Partition function of an Ising spin glass on a small-world ring

Spins σ = ±1 on sites a to i have H = −ΣJσσ′ over 13 bonds.
J = 1: ab, ad, ah, ai, fh, gh
J = −1: fg, hi
J = 2: bc, cd, di, ef
J = −2: de
Bound ln Z at kT = 2.

Bounds are rounded outwards (lower ones down, upper ones up), and the gaps between them come from the printed numbers.

As a trial state, keep only the tree ad, bc, cd, de, di, ef, gh, hi. Correlations multiply along it, with t₁ = tanh(1/2) = 0.4621 and t₂ = tanh(1) = 0.7616, so the other bonds' J⟨σσ⟩ are: ab via dc, t₁t₂²; ah via di, −t₁²t₂; ai via d, t₁t₂; fg via edih, −t₁²t₂³; fh via edi, t₁t₂³. Gibbs–Bogoliubov adds (t₁t₂ − t₁²t₂ + t₁t₂² + t₁t₂³ − t₁²t₂³)/T to 9 ln 2 + 3 ln cosh(1/2) + 5 ln cosh(1), so ln Z ≥ 9.051. Retuning the tree's correlations gives 9.206, with ad moving most, to 0.83.

If a random tree contains each bond with probability ρ, then H is the mean of tree models with couplings J/ρ, and convexity bounds ln Z from above. With the two trees
ad, ah, bc, cd, di, ef, fg, fh
ab, ai, bc, de, di, ef, gh, hi
equally likely, ln Z ≤ 9 ln 2 + 7 ln cosh(1) + ln cosh(2) ≤ 10.600. Weighting all spanning trees by Π|J| makes ρ = |J| times the effective resistance: it runs from 94/243 on ad to 194/243 on bc. That gives 10.559.

Any n sites can hold Σρ ≤ n − 1, and within that limit the best ρ evens out |J|/ρ. Taking the densest part each time, and then contracting it, gives the bonds among a, b, c, d, e, f, h, i, with Σ|J| = 16 for seven tree bonds; then fg, gh, with Σ|J| = 2 for one tree bond. So ln Z ≤ 9 ln 2 + 7 ln cosh(8/7) + ln cosh(1) ≤ 10.499, whatever the signs.

Splitting Z by the relative signs of some spins merges them into one, which feels the sum of their fields. Each line bounds one branch's ln Z with its own best ρ, after any constant ΣJσσ′/T among the merged spins.
a = i: field b + 3d; 1/2 + 8 ln 2 + ln cosh(3/2) + 2 ln cosh(5/4) + 2 ln cosh(1) + 2 ln cosh(3/4) ≤ 9.557
a = −i: field b − d + 2h; −1/2 + 8 ln 2 + 6 ln cosh(13/12) + ln cosh(1) ≤ 8.471
a = i = c: field 3b + 5d; 1/2 + 7 ln 2 + ln cosh(5/2) + ln cosh(3/2) + 2 ln cosh(1) + 2 ln cosh(3/4) ≤ 9.4052
a = i = −c: field −b + d; 1/2 + 7 ln 2 + 2 ln cosh(1) + 2 ln cosh(3/4) + 2 ln cosh(1/2) ≤ 6.9764
a = −i = c: field 3b + d + 2h; −1/2 + 7 ln 2 + ln cosh(3/2) + 5 ln cosh(1) ≤ 7.3764
a = −i = −c: field −b − 3d + 2h; −1/2 + 7 ln 2 + ln cosh(3/2) + 3 ln cosh(7/6) + ln cosh(1) + ln cosh(1/2) ≤ 7.4596
a = i = c = b: field 5d; 2 + 6 ln 2 + ln cosh(5/2) + 2 ln cosh(1) + 2 ln cosh(3/4) ≤ 9.357
a = i = c = −b: field 5d; −1 + 6 ln 2 + ln cosh(5/2) + 2 ln cosh(1) + 2 ln cosh(3/4) ≤ 6.357
a = i = −c = b: field d; 6 ln 2 + 2 ln cosh(1) + 2 ln cosh(3/4) + ln cosh(1/2) ≤ 5.664
a = i = −c = −b: field d; 1 + 6 ln 2 + 2 ln cosh(1) + 2 ln cosh(3/4) + ln cosh(1/2) ≤ 6.664
a = −i = c = b: field d + 2h; 1 + 6 ln 2 + 5 ln cosh(1) ≤ 7.328
a = −i = c = −b: field d + 2h; −2 + 6 ln 2 + 5 ln cosh(1) ≤ 4.328
a = −i = −c = b: field −3d + 2h; −1 + 6 ln 2 + ln cosh(3/2) + 3 ln cosh(7/6) + ln cosh(1) ≤ 6.147
a = −i = −c = −b: field −3d + 2h; 6 ln 2 + ln cosh(3/2) + 3 ln cosh(7/6) + ln cosh(1) ≤ 7.147
The table sums Z over these branches and those of further splits, giving each its own retuned tree for the lower bound. The spins are picked greedily for the upper bound, in an untimed search. Gaps are relative to ln Z − 9 ln 2, which by enumeration is 3.171.
spins merged | ln Z ≥ | ln Z ≤ | gap | time
ai | 9.289 | 9.848 | 18% | 0.07 s
aic | 9.315 | 9.715 | 13% | 0.1 s
aicb | 9.315 | 9.715 | 13% | 0.2 s
aicbd | 9.318 | 9.723 | 13% | 0.3 s
aicbdf | 9.327 | 9.678 | 11% | 0.5 s

Of three rings of 3 bonds, ahi and fgh are frustrated; of two rings of 4 bonds, adih is frustrated. Enumeration gives the levels −14 (×6), −10 (×20), −8 (×20), −6 (×42), … and ln Z = 9.409. Bethe's choice ρ = 1 gives 9.368. At other temperatures, without branching, ln Z is bounded as follows.
T | tree ≥ | exact | reweighted ≤
8 | 6.42 | 6.46 | 6.56
4 | 6.98 | 7.10 | 7.45
1 | 15.61 | 15.86 | 18.79
1/2 | 29.40 | 29.79 | 36.70